Order of two Bloch levels at k = (0, 1/2, 0) in a monoclinic lattice with space group Pc

A particle in the infinite continuum has H = −∇² + V, with

V = 0.3 C₁ − 0.3 C₂ + 0.3 C₃ − 0.2 C₄
C₁ = cos x
C₂ = cos y
C₃ = sin x cos y
C₄ = sin(x − z) sin y

The coordinates are the phases bᵢ·r of the cell's reciprocal basis, so ∇² = ∂x² + 0.5∂x∂z + 1.25∂y² + 1.5∂z², with energies in units of ħ²b₁²/2m. Reciprocal vectors G = (h, j, l) have integer entries, and |G|² = h² + 0.5hl + 1.25j² + 1.5l².

At Bloch vector k = (0, 1/2, 0), sector A is even under (x, y, z) → (x, −y, z + π). Sector B is odd under (x, −y, z + π). Bound their lowest levels, E_A and E_B, and Δ = E_B − E_A.

Bounds are rounded outwards (lower ones down, upper ones up), and each term in a sum's upper bound is rounded up. Percentages and bounds on Δ come from the printed numbers.

Term by term V ≥ −(0.3×1 + 0.3×1 + 0.3×1 + 0.2×1) = −1.1, and subdividing the cell proves V ≥ v = −0.763.

Sector A has symmetrized waves of kinetic energy 0.3125, 1.3125, 1.3125, …, of which seven are needed.

function | kinetic energy t | mean square
f₁ = cos(y/2) | 0.3125 | 1/2
f₂ = cos x cos(y/2) | 1.3125 | 1/4
f₃ = sin x cos(y/2) | 1.3125 | 1/4
f₄ = sin(x − z) sin(y/2) | 2.3125 | 1/4
f₅ = cos(3y/2) | 2.8125 | 1/2
f₆ = sin x cos(3y/2) | 3.8125 | 1/4
f₇ = sin(x − z) sin(3y/2) | 4.8125 | 1/4

C₁f₁ = f₂
C₂f₁ = (1/2) f₁ + (1/2) f₅
C₃f₁ = (1/2) f₃ + (1/2) f₆
C₄f₁ = (1/2) f₄ + (1/2) f₇
Vf₁ = −0.15 f₁ + 0.3 f₂ + 0.15 f₃ − 0.1 f₄ − 0.15 f₅ + 0.15 f₆ − 0.1 f₇

So f₁ has energy θ = 0.3125 − 0.15 = 0.1625, and squared couplings (after normalization) w₂ = 0.3²/2 = 0.045, w₃ = 0.15²/2 = 0.01125, w₄ = 0.1²/2 = 0.005, w₅ = 0.15² = 0.0225, w₆ = 0.15²/2 = 0.01125 and w₇ = 0.1²/2 = 0.005. W = V − v is nonnegative with mean 0.613 in f₁, so Cauchy–Schwarz gives W ≥ |Wf₁⟩⟨Wf₁|/⟨f₁, Wf₁⟩ (Aronszajn). This rank-one term lifts the lowest level of −∇² + v from −0.4505 to at least E, for any E between that and the next level, 0.5495, at which Σ w/(t + v − E) ≤ 0.613²/(E + 0.4505) − 0.613. At E = 0.05 the left side is 0.05625/0.4995 + 0.005/1.4995 + 0.0225/1.9995 + 0.01125/2.9995 + 0.005/3.9995 ≤ 0.113 + 0.004 + 0.012 + 0.004 + 0.002 = 0.135 and the right is at least 0.137, so E_A ≥ 0.05. V averages −0.15 in f₂, so f₁ + u f₂ has energy (0.1625 + 0.3 u + 0.58125 u²)/(1 + 0.5 u²), and u = −0.29 gives E_A ≤ 0.12.

Sector B starts at t = 0.3125, 1.3125, 1.3125, …, of which seven are needed.

function | t | mean square
g₁ = sin(y/2) | 0.3125 | 1/2
g₂ = sin x sin(y/2) | 1.3125 | 1/4
g₃ = cos x sin(y/2) | 1.3125 | 1/4
g₄ = sin(x − z) cos(y/2) | 2.3125 | 1/4
g₅ = sin(3y/2) | 2.8125 | 1/2
g₆ = sin x sin(3y/2) | 3.8125 | 1/4
g₇ = sin(x − z) cos(3y/2) | 4.8125 | 1/4

C₁g₁ = g₃
C₂g₁ = −(1/2) g₁ + (1/2) g₅
C₃g₁ = −(1/2) g₂ + (1/2) g₆
C₄g₁ = (1/2) g₄ − (1/2) g₇
Vg₁ = 0.15 g₁ − 0.15 g₂ + 0.3 g₃ − 0.1 g₄ − 0.15 g₅ + 0.15 g₆ + 0.1 g₇

Here θ = 0.3125 + 0.15 = 0.4625, and w₂ = 0.15²/2 = 0.01125, w₃ = 0.3²/2 = 0.045, w₄ = 0.1²/2 = 0.005, w₅ = 0.15² = 0.0225, w₆ = 0.15²/2 = 0.01125 and w₇ = 0.1²/2 = 0.005. Now W has mean 0.913, and E = 0.27 lies between −0.4505 and 0.5495. The sum is 0.05625/0.2795 + 0.005/1.2795 + 0.0225/1.7795 + 0.01125/2.7795 + 0.005/3.7795 ≤ 0.202 + 0.004 + 0.013 + 0.005 + 0.002 = 0.226, against 0.913²/0.7205 − 0.913 ≥ 0.243, so E_B ≥ 0.27. V averages 0.15 in g₃, so g₁ + u g₃ has energy (0.4625 + 0.3 u + 0.73125 u²)/(1 + 0.5 u²), and u = −0.29 gives E_B ≤ 0.42.

So far 0.15 ≤ Δ ≤ 0.37, which already puts A lower. Now let P project on a sector's n functions of least kinetic energy, listed above or not. Ritz's upper bound ignores the rest. Schur's lower bound keeps the couplings to them, but lowers V to −0.763 among them. Aronszajn's lowers W = V + 0.763 ≥ 0 to WP(PWP)⁻¹PW, and also bounds the second level, which Temple's inequality needs.

sector | n | Ritz (upper) | Schur | Aronszajn | Temple | (upper − best lower)/splitting | time
A | 1 | 0.17 | 0.03 | 0.05 | −0.10 | 40% | 4 ms
A | 3 | 0.110 | 0.086 | 0.087 | 0.053 | 7.6% | 3 ms
A | 7 | 0.107 | 0.087 | 0.088 | 0.061 | 6.3% | 4 ms
A | 16 | 0.0936 | 0.0919 | 0.0919 | 0.0872 | 0.56% | 5 ms
A | 37 | 0.092204 | 0.092179 | 0.092179 | 0.092008 | 0.0083% | 8 ms
A | 83 | 0.09218105 | 0.09218097 | 0.09218097 | 0.09217988 | 2.7×10⁻⁵% | 17 ms
B | 1 | 0.47 | 0.25 | 0.27 | −0.69 | 66% | 4 ms
B | 3 | 0.410 | 0.388 | 0.389 | 0.348 | 7.0% | 4 ms
B | 7 | 0.407 | 0.389 | 0.389 | 0.371 | 6.0% | 4 ms
B | 16 | 0.3950 | 0.3936 | 0.3936 | 0.3900 | 0.46% | 5 ms
B | 37 | 0.393898 | 0.393876 | 0.393876 | 0.393728 | 0.0073% | 7 ms
B | 83 | 0.39387790 | 0.39387782 | 0.39387782 | 0.39387689 | 2.7×10⁻⁵% | 16 ms

Hence 0.30169677 ≤ Δ ≤ 0.30169693, and A is lower. Among all the levels at this k (uncertified), E_A is band 1 and E_B is band 2.

First-order perturbation theory gives Δ = 0.3. Second order gives 0.1625 − 0.05625/1 − 0.005/2 − 0.0225/2.5 − 0.01125/3.5 − 0.005/4.5 ≈ 0.09042 for A, which is provably too low, by about 0.58% of |Δ|. For B it gives 0.4625 − 0.05625/1 − 0.005/2 − 0.0225/2.5 − 0.01125/3.5 − 0.005/4.5 ≈ 0.39042, which is provably too low, by about 1.1% of |Δ|.

Against E_B ≈ 0.39388, at n = 7 the Ritz value, 0.40619, is 0.01231 too high and the Schur bound, 0.38941, is 0.00447 too low. The omitted part of the state has mean kinetic energy 3.1 and mean potential −0.08 (uncertified), where the bound assumes −0.763. Giving every omitted function the least of their kinetic energies, 2.8125, makes the Schur bound 0.38540, which multiplies its error by 1.9. Using the floor −1.1 instead makes the Schur bound 0.38574, which multiplies its error by 1.8.